A one-dimensional cluster A₂B with contact forces

The real line holds two bosons A of mass 2 and one particle B of mass 9. H = Σpᵢ²/2mᵢ + Σgᵢⱼδ(xᵢ − xⱼ) over three pairs (ħ = 1), where g(AA) = −1 and g(AB) = −1. Is A₂B stable, and where is the bottom E of its spectrum?

Decimal bounds, including those on the margin of stability, are rounded outwards (lower ones down, upper ones up). Percentages come from the printed bounds.

A pair of reduced mass μ has the cusp exp(−κ|x|), with κ = −μg: κ(AA) = 1 × 1 = 1 and κ(AB) = 1 × 18/11 = 18/11. So A₂ is bound at −½ × 1 × 1 = −1/2 and AB is bound at −½ × 18/11 × 1 = −9/11.

Hall–Post: the internal kinetic energy is the sum of the pairs' relative ones with weights (mᵢ + mⱼ)/13, and each weight divides that pair's energy. That gives E ≥ −(1/2)/(4/13) − 2 × (9/11)/(11/13) = −3445/968 ≥ −3.5589.

Barta: E is at least the least Hψ/ψ of any positive ψ. The product ψ of the three cusps cancels every δ, and decays in each gap at the rate a = Σκ of the pairs spanning it. With vᵢ = −∂ᵢ ln ψ/mᵢ, the two orderings up to reflection have
ordering | a | v | Hψ/ψ = −Σ½mv² | probability
AAB | 29/11, 36/11 | −29/22, −7/22, 4/11 | −841/484 − 49/484 − 72/121 = −589/242 | 29/47
ABA | 29/11, 29/11 | −29/22, 0, 29/22 | −841/484 − 841/484 = −841/242 | 18/47
The least value, in ABA, proves E ≥ −841/242 ≥ −3.4753. The probabilities go as 1/Πa, halved for ABA with no separate mirror image, and averaging gives E ≤ −2929/1034 ≤ −2.8326.

The v need not be a gradient. Squaring ∂ᵢ + mᵢvᵢ proves E ≥ −max Σ½mv² whenever the separation speeds of two neighbours, before and after their exchange, add up to at least −2g: 2 for AA and 2 for AB. The optimum rounds to this, with v reversed and negated in mirror images.
ordering | v | Σ½mv²
AAB | −1.4, −0.4, 0.4 | 2.84
ABA | −1.2, 0, 1.2 | 2.88
In AAB, for instance, AA has 2 × 1 = 2 and AB has 0.8 + 1.2 = 2 with ABA. Hence E ≥ −2.88.

For an upper bound, let the rate in a gap depend freely on the two groups that it separates: a = 2.6 for A–AB and 3.4 for B–A₂.
ordering | probability | v | Σ½mv² | contacts Σga
AAB | 0.6047 | −1.3, −0.4, 17/45 | 2.492 | −2.6 − 3.4 = −6
ABA | 0.3953 | −1.3, 0, 1.3 | 3.380 | −2.6 − 2.6 = −5.2
The unrounded entries give E ≤ −2.8405, and sums of 3, 8 and 24 such functions, with identical particles told apart and then symmetrized, give −2.8461, −2.8476 and −2.8479 (0.53 s).

Against E ≤ −2.8479, relative gaps are 25% for Hall–Post, 22% for Barta and 0.33% for the unrounded v, whose bound is −2.8572 (6 ms). Uncertified, the optimum's multipliers (and the trial state) give probability 0.570 (0.588) to AAB and 0.430 (0.412) to ABA, while ⟨δ⟩ is 1.60 (1.57) for AA and 2.06 (2.06) for AB.

Thresholds are −9/11 for A + AB and −1/2 for B + A₂. So A₂B is stable, by at least 2.0297 and at most 2.0391, against A + AB.